Building the Kantorovich potential of four electrons on 10 sites of a triangular lattice

A finite lattice model has four electrons, at most one per site. Along two unit vectors at 60°, the sites are A (2,0), B (3,0), C (1,1), D (2,1), E (0,2), F (1,2), G (2,2), H (3,2), J (0,3), K (2,3):

    A B
   C D
  E F G H
   J   K

The gate-screened pair energy 120(1/r − 1/√(r² + 16)) is rounded to w = 91, 42, 33, 20, 16 at squared distances r² = 1, 3, 4, 7, 9. The mean occupations are ρ = A 0.5, B 0.5, C 0.15, D 0.45, E 0.3, F 0.1, G 0.45, H 0.55, J 0.5, K 0.5. A plan is a mixture of configurations (lists of occupied sites) with these means, and V is the least mean repulsion of any plan. No quantum state with these occupations has less.

The pair energies are
   B  C  D  E  F  G  H  J  K
A 91 91 91 33 42 33 20 20 16
B    42 91 20 33 42 33 16 20
C       91 91 91 42 20 42 20
D          42 91 91 42 33 33
E             91 33 16 91 20
F                91 33 91 42
G                   91 42 91
H                      20 91
J                         33

Given any potential u on the sites, call a configuration's repulsion minus its sum of u its net energy. If c is the lowest of the 210 net energies, averaging gives V ≥ c + Σ u_i ρ_i. Start from the Fermi–Amaldi potential, 3/4 of Σ_{j≠i} w_ij ρ_j, rounded: u = A 119, B 118, C 154, D 168, E 110, F 184, G 165, H 115, J 91, K 115. The lowest is BCFK, with c = 248 − 118 − 154 − 184 − 115 = −323, so V ≥ −323 + 509.1 = 186.1.

If every lowest configuration has at most k electrons in a set S, but ρ(S) > k, raising u on S by δ gains δ(ρ(S) − k), until a fuller configuration ties. Each step scans many sets for an S with a large gain. It lists the configurations that are lowest, then one that ties with them soonest and its present net energy.
1. S = ADGHJK has ρ = 2.95 but gets 1 from BCFK. AFHK has 3 there, at 244 − 119 − 184 − 115 − 115 = −289, so δ = 34/2 = 17. Now u = (136, 118, 154, 185, 110, 184, 182, 132, 108, 132), c = −340, V ≥ 219.25.
2. S = BDEFGHJK has ρ = 3.35 but gets 3 from AFHK, BCFK. BDEK has 4 there, at 226 − 118 − 185 − 110 − 132 = −319, so δ = 21. Now u = (136, 139, 154, 206, 131, 205, 203, 153, 129, 153), c = −403, V ≥ 226.6.
3. S = AEGJ has ρ = 1.75 but gets at most 1 from AFHK, BCFK, BDEK. AEGH has 3 there, at 226 − 136 − 131 − 203 − 153 = −397, so δ = 6/2 = 3. Now u = (139, 139, 154, 206, 134, 205, 206, 153, 132, 153), c = −406, V ≥ 228.85.
4. S = ABCDGHK has ρ = 3.1 but gets 3 from AEGH, AEGK, AFHK, BDEK, BEGK. BCGK has 4 there, at 257 − 139 − 154 − 206 − 153 = −395, so δ = 11. Now u = (150, 150, 165, 217, 134, 205, 217, 164, 132, 164), c = −439, V ≥ 229.95.
5. S = DGHJK has ρ = 2.45 but gets 2 from AEGH, AEGK, AFHK, BCGK, BDEK, BEGK. ADHJ has 3 there, at 226 − 150 − 217 − 164 − 132 = −437, so δ = 2. Now u = (150, 150, 165, 219, 134, 205, 219, 166, 134, 166), c = −443, V ≥ 230.85.
6. S = BDFGH has ρ = 2.05 but gets at most 2 from ADHJ, ADJK, AEGH, AEGK, AFHK, AGHJ, BCGK, BDEK, BDJK, BEGK. BFHK has 3 there, at 252 − 150 − 205 − 166 − 166 = −435, so δ = 8. Now u = (150, 158, 165, 227, 134, 213, 227, 174, 134, 166), c = −459, V ≥ 231.25.
7. S = CEFJ has ρ = 1.05 but gets 1 from ADHJ, AEGH, AFHK, AGHJ, BCGK, BDEK, BDJK, BEGK, BFHK. BCFH has 2 there, at 252 − 158 − 165 − 213 − 174 = −458, so δ = 1. Now u = (150, 158, 166, 227, 135, 214, 227, 174, 135, 166), c = −460, V ≥ 231.3.

The lowest configurations can now be mixed into ρ, and such a plan attains the bound:
probability | configuration | repulsion | sum of u
0.3 | AGHJ | 33 + 20 + 20 + 91 + 42 + 20 = 226 | 686
0.3 | BDEK | 91 + 20 + 20 + 42 + 33 + 20 = 226 | 686
0.15 | ADHJ | 91 + 20 + 20 + 42 + 33 + 20 = 226 | 686
0.1 | BCGK | 42 + 42 + 20 + 42 + 20 + 91 = 257 | 717
0.05 | AFHK | 42 + 20 + 16 + 33 + 42 + 91 = 244 | 704
0.05 | BCGJ | 42 + 42 + 16 + 42 + 42 + 42 = 226 | 686
0.05 | BFHK | 33 + 33 + 20 + 33 + 42 + 91 = 252 | 712
Hence V = 0.3·226 + 0.3·226 + 0.15·226 + 0.1·257 + 0.05·244 + 0.05·226 + 0.05·252 = 231.3, which is 107.96 below the mean field, Σ_{i<j} w_ij ρ_i ρ_j ≈ 339.26. Relative to that 107.96, the gap was 42% initially, 4.4% after step 2, 1.3% after step 4 and 0.046% after step 6.